Ground-state bootstrap of two coupled Kerr oscillators and one linear mode with three-photon driving

Bosonic modes a, b and c have, with no cut-off on the number of quanta,
  H = a†²a² − a†a + b†²b² − b†b − 0.25(b†³ + b³) + 2c†c − 0.25(a†b†a + a†ab) + 2(b†c + c†b).
Bound its lowest eigenvalue E₀ on both sides.

Bounds, including derived ones, are rounded outwards (lower ones down, upper ones up). Widths, growth factors and percentages come from the printed numbers, and keep two significant digits.

H conserves a†a. Means are taken in a ground state, averaged over all phase rotations that fix H and complex conjugation, so they are real. The equations of motion are
  [a, H] = 2a†a² − 0.25b†a − 0.25ab − a
  [b, H] = 2b†b² − 0.25a†a − 0.75b†² − b + 2c
  [c, H] = 2b + 2c
Stationarity, ⟨[O, H]⟩ = 0, gives
  O = b: 2⟨b†b²⟩ − 0.25⟨a†a⟩ − 0.75⟨b²⟩ − ⟨b⟩ + 2⟨c⟩ = 0
  O = c: 2⟨b⟩ + 2⟨c⟩ = 0
  O = b²: 4⟨b†b³⟩ − 0.5⟨a†ab⟩ − 1.5⟨b†b²⟩ + 4⟨bc⟩ − 1.5⟨b⟩ = 0
  O = c²: 4⟨bc⟩ + 4⟨c²⟩ = 0
  O = b³: 6⟨b†b⁴⟩ − 0.75⟨a†ab²⟩ − 2.25⟨b†²b²⟩ + 3⟨b³⟩ + 6⟨b²c⟩ − 4.5⟨b†b⟩ − 1.5 = 0
No operator lowers the ground energy, so ⟨O†[H, O]⟩ ≥ 0:
  O = a: −2⟨a†²a²⟩ + 0.5⟨a†ab⟩ + ⟨a†a⟩ ≥ 0
  O = a†: 2⟨a†²a²⟩ − 0.5⟨a†ab⟩ + 3⟨a†a⟩ − 0.5⟨b⟩ − 1 ≥ 0
  O = b: −2⟨b†²b²⟩ + 0.25⟨a†ab⟩ + 0.75⟨b³⟩ + ⟨b†b⟩ − 2⟨c†b⟩ ≥ 0
  O = b†: 2⟨b†²b²⟩ − 0.25⟨a†ab⟩ − 0.75⟨b³⟩ + 3⟨b†b⟩ + 2⟨c†b⟩ − 1 ≥ 0
  O = a†b: 2⟨a†²b†a²b⟩ − 2⟨a†b†²ab²⟩ + 0.25⟨a†²a²b⟩ + 0.75⟨a†ab³⟩ − 0.5⟨a†b†ab²⟩ + 4⟨a†b†ab⟩ − 2⟨a†c†ab⟩ − 2⟨b†²b²⟩ + 0.5⟨a†ab⟩ + 0.75⟨b³⟩ − 0.5⟨b†b²⟩ − 2⟨c†b⟩ ≥ 0

For a short certificate, H equals −7 + v†Gv, where the positive pivots of G's Gaussian elimination show that it is a sum of squares:
  v = (b², c, b†b, a†a, c†, b, b†, 1), G = [0.2388, 0, 0, 0, 0, −0.0295, −0.25, −0.0419; 0, 1.94573, 0.1797, −0.0506, 0, 1.945, 0.0223, −0.432; 0, 0.1797, 0.7612, 0, −0.1797, 0.2448, −0.2153, −2.039; 0, −0.0506, 0, 1, 0.0506, −0.1897, −0.0603, −1; 0, 0, −0.1797, 0.0506, 0.05427, −0.0223, 0.055, 0.432; −0.0295, 1.945, 0.2448, −0.1897, −0.0223, 1.9797, 0.0419, −0.464; −0.25, 0.0223, −0.2153, −0.0603, 0.055, 0.0419, 0.3371, 0.6793; −0.0419, −0.432, −2.039, −1, 0.432, −0.464, 0.6793, 6.60863], pivots ≈ 0.24, 1.9, 0.74, 1.0, 0.0082, 0.0065, 0.0044, 0.14
So E₀ ≥ −7. With squares only, the optimum has ⟨(b†b − 2)(b†b − 3)⟩ = −0.16, which no whole number of quanta allows. Imposing the sign of such products, near the mean numbers that diagonalization gives for the Kerr modes and their total, closes 2.9% of its distance from the best upper bound found below.

By themselves, squares O†O with O above weight 2 add nothing, since their leading terms can't cancel. They count in the rows that impose both ⟨O†O⟩ ≥ 0 and ⟨O†[H, O]⟩ ≥ 0, which do not use the products. The weights are 1 for a and b and 2 for c. The table has the least and greatest ⟨H⟩ that the constraints allow, for all O up to a weight, from exactly checked semidefinite duals. The width between them is relative to 1.29, the best upper bound's gain over the best coherent state, whose energy is about −4.155.

constraints | free moments | lower | upper | width | seconds
squares only | 22 | −6.646 | none | — | 0.06
squares and such products | 22 | −6.611 | none | — | 0.1
both, weight 2 | 24 | −6.646 | −1.35 | 4.1 | 0.09
both, weight 3 | 69 | −5.60 | −2.55 | 2.4 | 1
both, weight 4 | 142 | −5.442529 | −3.83 | 1.3 | 8
both, weight 5 | 270 | −5.4424752 | −4.96 | 0.37 | 120

A trial state with 18 oscillator states a mode gives E₀ ≤ −5.4424737. With constraints left out at weight 4, each bound's distance from the opposite end of the best interval, [−5.4424752, −5.4424737], grows by the factor in brackets:

restriction | lower | upper
O above weight 2 only annihilates | −6.23 (×14000) | −1.35 (×2.5)
O above weight 2 has at most one creation operator | −5.4468 (×78) | −1.90 (×2.2)
no O above weight 2 mixes modes | −5.68 (×4300) | −2.62 (×1.8)
⟨O†O⟩ only to weight 3 | −5.58 (×2500) | −3.45 (×1.2)

With ⟨H⟩ at most the trial state's energy, the constraints bound other means, beside uncertified values.

mean of | certified at weight 4 | an optimum with squares only
a†a | [0.99999, 1.00001] | 1.07
b†b | [2.24925, 2.24957] | 2.62
c†c | [2.1575, 2.1588] | 2.56
a†²a² | [−0.00001, 0.00001] | 0.16
a†b†ab | [2.24925, 2.24957] | 2.78

The best coherent state, rounded to a = 0.9, b = 1.5 and c = −1.5, gives E₀ ≤ −4.136. The ratio ⟨a†²a²⟩/⟨a†a⟩² is in [0, 0.0001], so the number distribution is narrower than Poisson's.